A relativistic kinetic energy with a linear potential on the line

(a) A particle on the line has H = √(p² + M²) + V with M = 0 and V = 9|x| (ħ = c = 1). Enclose its lowest energy E₀.
(b) As in (a), with M = 1.

Bounds are rounded outwards (lower ones down, upper ones up). Gaps and percentages come from the rounded numbers as printed.

(a) As e^(−t|p|) preserves positivity, Barta's |p| ≥ (|p|φ)/φ holds for φ > 0. On the Poisson kernel b(b² + x²)^(−1), |p| acts as −∂/∂b. Take x > 0, since all terms are even.

φ = (1/9 + x²)^(−1) gives |p| ≥ (1/3 − 3x²)/(1/9 + x²). With U = V + (1/3 − 3x²)/(1/9 + x²),
  (9x² + 1)(U − 3) = 81x³ − 54x² + 9x = 81x(x − 1/3)² ≥ 0
so E₀ ≥ 3.

Upper bound. The state ψ = e^(−a²x²/2) has ⟨H⟩ = a/√π + 9/(√π·a). That is least near a = 3.00, and a = 3 gives E₀ ≤ 3/√π + 3/√π = 6/√π < 3.39.

So 3.00 ≤ E₀ ≤ 3.39, a gap of 12% of the height above M + min V (3.31). Numerically (uncertified) E₀ ≈ 3.312. On the same scale the lower bound misses it by 9.4%, and the upper by 2.4%.

(b) By Cauchy–Schwarz, √(p² + M²) ≥ k|p| + M√(1 − k²) for 0 ≤ k ≤ 1.

φ = (9/100 + x²)^(−1) gives |p| ≥ (3/10 − 10x²/3)/(9/100 + x²). With k = 4/5 and U = V + (4/5)((3/10 − 10x²/3)/(9/100 + x²)),
  (100x² + 9)(U − 8/3) = 900x³ − 1600x²/3 + 81x = 900x(x − 3/10)² + 20x²/3 ≥ 0
so E₀ ≥ 8/3 + 3/5 = 49/15 > 3.26.

Upper bound. The state ψ = e^(−a²x²/2) has ⟨H⟩ ≤ √(a²/2 + 1) + 9/(√π·a), by concavity of the root. That is least near a = 2.83, and a = 3 gives E₀ ≤ √22/2 + 3/√π < 4.04.

So 3.26 ≤ E₀ ≤ 4.04, a gap of 29% of the height above M + min V (2.71). Numerically (uncertified) E₀ ≈ 3.712. On the same scale the lower bound misses it by 17%, and the upper by 12%.